A sum of squares for the XYZ model on a tetrahedron

Each site has a spin ½ with Pauli matrices X, Y, Z, and a string is a product of these. Enclose the lowest eigenvalue E₀ of
  (a) H = 3X₁X₂ + 3X₁X₃ + 3X₁X₄ + 3X₂X₃ + 3X₂X₄ + 3X₃X₄ − Y₁Y₂ − Y₁Y₃ − Y₁Y₄ − Y₂Y₃ − Y₂Y₄ − Y₃Y₄ + 3Z₁Z₂ + 3Z₁Z₃ + 3Z₁Z₄ + 3Z₂Z₃ + 3Z₂Z₄ + 3Z₃Z₄
  (b) H = 3X₁X₂ + 3X₁X₃ + 3X₁X₄ + 3X₂X₃ + 3X₂X₄ + 3X₃X₄ + Y₁Y₂ + Y₁Y₃ + Y₁Y₄ + Y₂Y₃ + Y₂Y₄ + Y₃Y₄ + 4Z₁Z₂ + 4Z₁Z₃ + 4Z₁Z₄ + 4Z₂Z₃ + 4Z₂Z₄ + 4Z₃Z₄
  (c) H = 3X₁X₂ + 3X₁X₃ + 3X₁X₄ + 3X₂X₃ + 3X₂X₄ + 3X₃X₄ + 2Y₁Y₂ + 2Y₁Y₃ + 2Y₁Y₄ + 2Y₂Y₃ + 2Y₂Y₄ + 2Y₃Y₄ + Z₁Z₂ + Z₁Z₃ + Z₁Z₄ + Z₂Z₃ + Z₂Z₄ + Z₃Z₄

Bounds are rounded outwards (lower ones down, upper ones up). Unless stated otherwise, percentages come from the rounded numbers as printed.

(a) Giving each term its own lowest eigenvalue, E₀ ≥ −42. The aim is to write the energy as a constant plus squares A†A, whose means cannot be negative. H is unchanged by the site permutations (1 2 3 4) and (1 2). Average the ground state over the group that these generate, and write ≃ between operators that then have equal means. Then H ≃ 18X₁X₂ − 6Y₁Y₂ + 18Z₁Z₂. In A†A, two strings with real coefficients leave a cross term only if they commute, and a relative factor i reverses that. Take
  A₁ = 2 + X₁X₂ + X₁X₃ + X₁X₄ + Z₁Z₂ + Z₁Z₃ + Z₁Z₄
    A₁² = 10 + 4X₁X₂ + 4X₁X₃ + 4X₁X₄ + 4Z₁Z₂ + 4Z₁Z₃ + 4Z₁Z₄ + 2X₂X₃ + 2X₂X₄ − 2Y₁Y₂ + 2X₃X₄ − 2Y₁Y₃ − 2Y₁Y₄ + 2Z₂Z₃ + 2Z₂Z₄ + 2Z₃Z₄ ≃ 10 + 18X₁X₂ + 18Z₁Z₂ − 6Y₁Y₂
Let W = A₁², and compare it with the energy term by term:
operator | coefficient in W | in H
X₁X₂ | 18 | 18
Y₁Y₂ | −6 | −6
Z₁Z₂ | 18 | 18
1 | 10 | 0
So H ≃ W − 10. As ⟨W⟩ ≥ 0, E₀ ≥ −10.

For an upper bound, take the state with X₂X₃ = Z₂Z₃ = X₁X₄ = Z₁Z₄ = −1. Only products of the fixed strings have nonzero means, so ⟨X₁X₂⟩ = ⟨X₁X₃⟩ = ⟨X₂X₄⟩ = ⟨X₃X₄⟩ = ⟨Y₁Y₂⟩ = ⟨Y₁Y₃⟩ = ⟨Y₂Y₄⟩ = ⟨Y₃Y₄⟩ = ⟨Z₁Z₂⟩ = ⟨Z₁Z₃⟩ = ⟨Z₂Z₄⟩ = ⟨Z₃Z₄⟩ = 0, ⟨Y₁Y₄⟩ = ⟨Y₂Y₃⟩ = −1. This gives ⟨H⟩ = 3·(−1) + 3·(−1) + 1 + 1 + 3·(−1) + 3·(−1) = −10. The bounds meet, so E₀ = −10.

(b) Term by term, E₀ ≥ −48. Average as before. Then H ≃ 18X₁X₂ + 6Y₁Y₂ + 24Z₁Z₂. Take
  A₁ = Y₁Y₂ + Y₁Y₃ + Y₂Y₃ − Z₁Z₂ − Z₁Z₃ − Z₂Z₃
    A₁² = 6 + 2Y₂Y₃ + 2Y₁Y₃ + 2X₁X₂ + 2Y₁Y₂ + 2X₁X₃ + 2X₂X₃ + 2Z₂Z₃ + 2Z₁Z₃ + 2Z₁Z₂ ≃ 6 + 6Y₁Y₂ + 6X₁X₂ + 6Z₁Z₂
  A₂ = 1 + X₂X₃ + X₂X₄ + X₃X₄
    A₂² = 4 + 4X₂X₃ + 4X₂X₄ + 4X₃X₄ ≃ 4 + 12X₁X₂
  A₃ = X₂ − iZ₁Y₂ − iY₂Z₃ − iY₂Z₄
    A₃†A₃ = 4 + 2Z₁Z₂ + 2Z₂Z₃ + 2Z₂Z₄ + 2Z₁Z₃ + 2Z₁Z₄ + 2Z₃Z₄ ≃ 4 + 12Z₁Z₂
Let W = 2A₁² + 2A₂² + 3A₃†A₃:
operator | in W | in 2H
X₁X₂ | 2·6 + 2·12 = 36 | 36
Y₁Y₂ | 2·6 = 12 | 12
Z₁Z₂ | 2·6 + 3·12 = 48 | 48
1 | 2·6 + 2·4 + 3·4 = 32 | 0
So 2H ≃ W − 32. Thus E₀ ≥ −16.

For an upper bound, take these blocks side by side (unnormalized, with Z = 1 on ↑):
  |↑↓⟩ − |↓↑⟩ on sites 1 and 3, with ⟨X₁⟩ = ⟨Y₁⟩ = ⟨Z₁⟩ = ⟨X₃⟩ = ⟨Y₃⟩ = ⟨Z₃⟩ = 0, ⟨X₁X₃⟩ = ⟨Y₁Y₃⟩ = ⟨Z₁Z₃⟩ = −1
  |↑↓⟩ − |↓↑⟩ on sites 2 and 4, with ⟨X₂⟩ = ⟨Y₂⟩ = ⟨Z₂⟩ = ⟨X₄⟩ = ⟨Y₄⟩ = ⟨Z₄⟩ = 0, ⟨X₂X₄⟩ = ⟨Y₂Y₄⟩ = ⟨Z₂Z₄⟩ = −1
A term's mean is the product of its parts' means in the blocks. This gives ⟨H⟩ = 3·(−1) + 3·(−1) − 1 − 1 + 4·(−1) + 4·(−1) = −16. The bounds meet, so E₀ = −16.

(c) Term by term, E₀ ≥ −36. Average as before. Then H ≃ 18X₁X₂ + 12Y₁Y₂ + 6Z₁Z₂. Take
  A₁ = 1 + 3Y₁Y₂ + 3Y₁Y₃ + 3Y₂Y₃ − 3Z₁Z₂ − 3Z₁Z₃ − 3Z₂Z₃
    A₁² = 55 + 24Y₁Y₂ + 24Y₁Y₃ + 24Y₂Y₃ + 12Z₁Z₂ + 12Z₁Z₃ + 12Z₂Z₃ + 18X₁X₂ + 18X₁X₃ + 18X₂X₃ ≃ 55 + 72Y₁Y₂ + 36Z₁Z₂ + 54X₁X₂
  A₂ = 1 + X₁X₃ + X₂X₃ + X₃X₄
    A₂² = 4 + 2X₁X₃ + 2X₂X₃ + 2X₃X₄ + 2X₁X₂ + 2X₁X₄ + 2X₂X₄ ≃ 4 + 12X₁X₂
Let W = 2A₁² + 9A₂²:
operator | in W | in 12H
X₁X₂ | 2·54 + 9·12 = 216 | 216
Y₁Y₂ | 2·72 = 144 | 144
Z₁Z₂ | 2·36 = 72 | 72
1 | 2·55 + 9·4 = 146 | 0
So 12H ≃ W − 146. Thus E₀ ≥ −73/6 ≥ −12.1667.

For an upper bound, take these blocks side by side:
  |↑↓⟩ − |↓↑⟩ on sites 1 and 3, with ⟨X₁⟩ = ⟨Y₁⟩ = ⟨Z₁⟩ = ⟨X₃⟩ = ⟨Y₃⟩ = ⟨Z₃⟩ = 0, ⟨X₁X₃⟩ = ⟨Y₁Y₃⟩ = ⟨Z₁Z₃⟩ = −1
  |↑↓⟩ − |↓↑⟩ on sites 2 and 4, with ⟨X₂⟩ = ⟨Y₂⟩ = ⟨Z₂⟩ = ⟨X₄⟩ = ⟨Y₄⟩ = ⟨Z₄⟩ = 0, ⟨X₂X₄⟩ = ⟨Y₂Y₄⟩ = ⟨Z₂Z₄⟩ = −1
This gives ⟨H⟩ = 3·(−1) + 3·(−1) + 2·(−1) + 2·(−1) − 1 − 1 = −12.

Hence −12.1667 ≤ E₀ ≤ −12, a gap of 1.4% of the trial energy's depth below the spectrum's mean (at 0). Numerically (uncertified) E₀ ≈ −12.0000, so the lower bound has all of the slack. Of the unrounded lower bound's slack in the ground state, in shares rounded to add up, the squares in turn hold 100%, 0%.